Concavity between exact solutions for a sextic potential in three dimensions

(a) A particle in three dimensions has H = −∇² + V with V = r⁶ + 4r⁴ − 2r² (ħ²/2m = 1). E₀ is its lowest energy. Enclose E₀ using nearby potentials whose lowest states are known in closed form.
(b) A particle in three dimensions has H = −∇² + V with V = r⁶ + 4r⁴ − 4r² (ħ²/2m = 1). E₀ is its lowest energy with angular momentum ℓ = 1. The rest is as in (a).
(c) A particle in three dimensions has H = −∇² + V with V = r⁶ + 4r⁴ − 8r² (ħ²/2m = 1). E₀ is its lowest energy with angular momentum ℓ = 3. The rest is as in (a).

Bounds, including those on roots, are rounded outwards (lower ones down, upper ones up). Gaps and percentages come from the rounded numbers as printed.

(a) The ground state has no node, so work among radial states. Here ∇²ψ = ψ″ + 2ψ′/r, with weight r².

Let λ be the coefficient of r² in V, here −2. The lowest level E(λ) is a minimum of linear functions, so it is concave. With φ = e^(−r⁴/4 − r²),
  Hφ = [(λ + 1)r² + 6]φ
  H(r²φ) = [(λ + 5)r⁴ + 14r² − 6]φ
  H(r⁴φ) = [(λ + 9)r⁶ + 22r⁴ − 20r²]φ
At λ = −4N − 1, H keeps polynomials of degree N in r², times φ. The N + 1 eigenfunctions so found have at most N nodes, so they are the lowest.

N = 0, λ = −1: E = 6.

N = 1, λ = −5: the matrix [[6, −6], [−4, 14]] has the characteristic polynomial E² − 20E + 60, with lowest root 10 − 2√10, between 3.6754 and 3.6755.

N = 2, λ = −9: the matrix [[6, −6, 0], [−8, 14, −20], [0, −4, 22]] has the characteristic polynomial E³ − 42E² + 396E − 312, with lowest root between 0.8657 and 0.8658.

The chord from N = 0 to 1 lies under the curve, so E₀ ≥ (3/4)(6) + (1/4)(3.6754) ≥ 5.4188. The chord from N = 2 to 1, continued, lies over it: E₀ ≤ (7/4)(3.6755) − (3/4)(0.8657) ≤ 5.7829.

A trial state does better. Take ψ = (1 + 4r²/3)φ with φ = e^(−2r²), so that ψ′/φ = −16r³/3 − 4r/3. Averaging over the normalized φ², ⟨rⁿ⁺²⟩/⟨rⁿ⟩ = (n + 3)/8, so ⟨r²⟩ = 3/8, ⟨r⁴⟩ = 15/64, ⟨r⁶⟩ = 105/512, ⟨r⁸⟩ = 945/4096 and ⟨r¹⁰⟩ = 10395/32768. Then
  norm = ⟨16r⁴/9 + 8r²/3 + 1⟩ = 5/12 + 1 + 1 = 29/12
  kinetic = ⟨256r⁶/9 + 128r⁴/9 + 16r²/9⟩ = 35/6 + 10/3 + 2/3 = 59/6
  potential = ⟨16r¹⁰/9 + 88r⁸/9 + 73r⁶/9 − 4r⁴/3 − 2r²⟩ = 1155/2048 + 1155/512 + 2555/1536 − 5/16 − 3/4 = 21017/6144
and E₀ ≤ (59/6 + 21017/6144)/(29/12) = 81433/14848 < 5.4845.

So 5.4188 ≤ E₀ ≤ 5.4845, a gap of 1.2% of the zero-point energy (5.69). Numerically (uncertified) E₀ ≈ 5.45618. On the same scale the lower bound misses it by 0.66%, and the upper bounds 5.7829 and 5.4845 by 5.7% and 0.50%.

(b) Writing ψ = rYf(r), with Y a spherical harmonic, makes f a radial function in 5 dimensions, with ∇²f = f″ + 4f′/r and weight r⁴.

Let λ be the coefficient of r² in V, here −4. With φ = e^(−r⁴/4 − r²),
  Hφ = [(λ + 3)r² + 10]φ
  H(r²φ) = [(λ + 7)r⁴ + 18r² − 10]φ
  H(r⁴φ) = [(λ + 11)r⁶ + 26r⁴ − 28r²]φ
At λ = −4N − 3, H keeps polynomials of degree N in r², times φ.

N = 0, λ = −3: E = 10.

N = 1, λ = −7: the matrix [[10, −10], [−4, 18]] has the characteristic polynomial E² − 28E + 140, with lowest root 14 − 2√14, between 6.5166 and 6.5167.

N = 2, λ = −11: the matrix [[10, −10, 0], [−8, 18, −28], [0, −4, 26]] has the characteristic polynomial E³ − 54E² + 716E − 1480, with lowest root between 2.5256 and 2.5257.

The chord from N = 0 to 1 lies under the curve, so E₀ ≥ (3/4)(10) + (1/4)(6.5166) ≥ 9.1291. The chord from N = 2 to 1, continued, lies over it: E₀ ≤ (7/4)(6.5167) − (3/4)(2.5256) ≤ 9.5101.

A trial state does better. Take f = (1 + 3r²)φ with φ = e^(−9r²/4), so that f′/φ = 3r/2 − 27r³/2. Averaging over the normalized φ², ⟨rⁿ⁺²⟩/⟨rⁿ⟩ = (n + 5)/9, so ⟨r²⟩ = 5/9, ⟨r⁴⟩ = 35/81, ⟨r⁶⟩ = 35/81, ⟨r⁸⟩ = 385/729 and ⟨r¹⁰⟩ = 5005/6561. Then
  norm = ⟨9r⁴ + 6r² + 1⟩ = 35/9 + 10/3 + 1 = 74/9
  kinetic = ⟨729r⁶/4 − 81r⁴/2 + 9r²/4⟩ = 315/4 − 35/2 + 5/4 = 125/2
  potential = ⟨9r¹⁰ + 42r⁸ − 11r⁶ − 20r⁴ − 4r²⟩ = 5005/729 + 5390/243 − 385/81 − 700/81 − 20/9 = 9790/729
and E₀ ≤ (125/2 + 9790/729)/(74/9) < 9.2347.

So 9.1291 ≤ E₀ ≤ 9.2347, a gap of 1.0% of the height above the bottom of the well (10.1). Numerically (uncertified) E₀ ≈ 9.17118. On the same scale the lower bound misses it by 0.42%, and the upper bounds 9.5101 and 9.2347 by 3.4% and 0.63%.

(c) Writing ψ = r³Yf(r), with Y a spherical harmonic, makes f a radial function in 9 dimensions, with ∇²f = f″ + 8f′/r and weight r⁸.

Let λ be the coefficient of r² in V, here −8. With φ = e^(−r⁴/4 − r²),
  Hφ = [(λ + 7)r² + 18]φ
  H(r²φ) = [(λ + 11)r⁴ + 26r² − 18]φ
  H(r⁴φ) = [(λ + 15)r⁶ + 34r⁴ − 44r²]φ
At λ = −4N − 7, H keeps polynomials of degree N in r², times φ.

N = 0, λ = −7: E = 18.

N = 1, λ = −11: the matrix [[18, −18], [−4, 26]] has the characteristic polynomial E² − 44E + 396, with lowest root 22 − 2√22, between 12.6191 and 12.6192.

N = 2, λ = −15: the matrix [[18, −18, 0], [−8, 26, −44], [0, −4, 34]] has the characteristic polynomial E³ − 78E² + 1644E − 7848, with lowest root between 6.7463 and 6.7464.

The chord from N = 0 to 1 lies under the curve, so E₀ ≥ (3/4)(18) + (1/4)(12.6191) ≥ 16.6547. The chord from N = 2 to 1, continued, lies over it: E₀ ≤ (7/4)(12.6192) − (3/4)(6.7463) ≤ 17.0239.

A trial state does better. Take f = φ = r² e^(−5r²/2), so that f′/φ = 2/r − 5r. Averaging over the normalized φ², ⟨rⁿ⁺²⟩/⟨rⁿ⟩ = (n + 13)/10, so ⟨1/r²⟩ = 10/11, ⟨r²⟩ = 13/10, ⟨r⁴⟩ = 39/20 and ⟨r⁶⟩ = 663/200. Then
  kinetic = ⟨25r² − 20 + 4/r²⟩ = 65/2 − 20 + 40/11 = 355/22
  potential = ⟨r⁶ + 4r⁴ − 8r²⟩ = 663/200 + 39/5 − 52/5 = 143/200
and E₀ ≤ 355/22 + 143/200 = 37073/2200 < 16.8514.

So 16.6547 ≤ E₀ ≤ 16.8514, a gap of 0.98% of the height above the bottom of the well (20.0). Numerically (uncertified) E₀ ≈ 16.69797. On the same scale the lower bound misses it by 0.22%, and the upper bounds 17.0239 and 16.8514 by 1.6% and 0.77%.